A donor with three different masses

The masses along x, y and z are 1, 1.25 and 10. In effective atomic units H = ½p_x² + 0.4p_y² + 0.05p_z² − 1/r. Enclose E, the second level with even parity under x → −x, even parity under y → −y and even parity under z → −z, in the 3D continuum.

Bounds are rounded outwards (lower ones down, upper ones up). Gaps and percentages come from the printed numbers.

Lowering every inverse mass to 0.1 leaves a Coulomb level with n = 2, so E ≥ −1/(2·0.1·2²) ≥ −1.2500.

To prove E ≥ ε, show that H − ε has at most one negative eigenvalue. For a share t of the kinetic energy, write H − ε = [t(p² + λ²)/2 − 1/r] + W. The bracket is diagonal in the Sturmians, which are Coulomb functions with the common exponent λ and ⟨1/r⟩ = 1. Its entries are tλn − 1, with n = radial nodes + ℓ + 1, so only the first few are negative. W is a sum of squares ‖Xψ‖². Projecting each Xψ on a few Sturmians can only lower it, and leaves a finite matrix (Bazley–Fox).

Take t = 0.1, λ = 3.6 and ε = −0.6481, so that W = 0.45p_x² + 0.35p_y² + 0.0001. Drop the last term, which is positive. Let c₁ to c₈ be ψ's coefficients on (nℓ, abs(m)) = (1s, 0), (2s, 0), (3s, 0), (3d, 2), (3d, 0), (4s, 0), (4d, 2), (4d, 0). The bracket is nonnegative on all others, and on these it gives
  −0.64c₁² − 0.28c₂² + 0.08c₃² + 0.08c₄² + 0.08c₅² + 0.44c₆² + 0.44c₇² + 0.44c₈².
Projected on n ≤ 3, the term in p_x² adds
  0.4860(c₁ + (√2/3)c₂ − (√3/3)c₃ − √2 c₄ + (√6/3)c₅ − (1/3)c₆ − (√3/3)c₇ + (1/3)c₈)²
  + 0.5400(c₂ − (√2/2)c₆ − (√6/2)c₇ + (√2/2)c₈)².
The term in p_y² adds
  0.3780(c₁ + (√2/3)c₂ − (√3/3)c₃ + √2 c₄ + (√6/3)c₅ − (1/3)c₆ + (√3/3)c₇ + (1/3)c₈)²
  + 0.4200(c₂ − (√2/2)c₆ + (√6/2)c₇ + (√2/2)c₈)².
The sum has the diagonal 0.224, 0.872, 0.368, 1.81, 0.656, 1.02, 2.17, 1.02. Eliminating c₈ down to c₁ gives the pivots 1.02, 2.15, 0.688, 0.586, 1.56, 0.114, 0.022, −0.573. With only one negative pivot, E ≥ −0.6481.

Now every square is projected on n ≤ N + 1 and ℓ ≤ max ℓ + 1. The upper bound is Rayleigh–Ritz's on n ≤ N, with its own λ, and both are checked in interval arithmetic.
N | max ℓ | functions | λ | t | lower | upper | gap/binding | seconds, given λ
2 | 1 | 2 | 3.5 | 0.099 | −0.68 | −0.19 | 1.5 | 0.02
3 | 2 | 5 | 3.5 | 0.099 | −0.62 | −0.228 | 1.2 | 0.03
5 | 4 | 14 | 3 | 0.092 | −0.416 | −0.286 | 0.41 | 0.02
7 | 6 | 30 | 3 | 0.077 | −0.350 | −0.306 | 0.14 | 0.03
10 | 9 | 70 | 3 | 0.071 | −0.3231 | −0.3147 | 0.026 | 0.03
14 | 10 | 154 | 4 | 0.039 | −0.3188 | −0.31677 | 0.0064 | 0.05
20 | 12 | 336 | 4 | 0.039 | −0.31766 | −0.31719 | 0.0015 | 0.2
28 | 15 | 672 | 5 | 0.025 | −0.31740 | −0.31727 | 4.1e-4 | 1
λ and t are only roughly tuned in each row, so a row can do worse than an earlier bound. The binding energy obeys 0.31727 ≤ −E ≤ 0.31740, and relative gaps use its lower end. The earlier lower bounds fall short of the best upper one by 294% (heaviest mass) and 104% (the worked projection).

At N = 14 and ε = −0.3188, W = 0.4805p_x² + 0.3805p_y² + 0.0305p_z² + 0.0068. Without the term in p_x², the bound is −0.94; without p_y², the bound is −0.87; without p_z², the bound is −0.48.

Keeping only the lowest angular momenta, at N = 14 and the same λ, with t searched afresh:
max ℓ | its weight in ψ at N = 28 (uncertified) | lower | upper
0 | 0.7654 | −0.59 | −0.19
2 | 0.1614 | −0.43 | −0.266
4 | 0.0542 | −0.348 | −0.299
6 | 0.0146 | −0.3250 | −0.3120
8 | 0.0035 | −0.3199 | −0.3158

The best Ritz function's moments (uncertified) are ⟨1/r⟩ ≈ 0.635, ⟨x²⟩ ≈ 2.41, ⟨y²⟩ ≈ 2.11, ⟨z²⟩ ≈ 1.62, ⟨p_x²⟩ ≈ 0.198, ⟨p_y²⟩ ≈ 0.234 and ⟨p_z²⟩ ≈ 2.50.

Other levels, bounded the same way:
sector | level | lower | upper | level − E ≥ | ≤
even in x, even in y, odd in z | 1 | −0.42196 | −0.42191 | −0.10469 | −0.10451
even in x, odd in y, even in z | 1 | −0.20180 | −0.20177 | 0.11547 | 0.11563
even in x, odd in y, odd in z | 1 | −0.13316 | −0.13314 | 0.18411 | 0.18426
even in x, even in y, even in z | 1 | −1.00663 | −1.00641 | −0.68936 | −0.68901

Varying the mass along z:
mass along z | binding at least | at most
3 | 0.19796 | 0.19810
7 | 0.27543 | 0.27558
10 | 0.31727 | 0.31740
14 | 0.36143 | 0.36242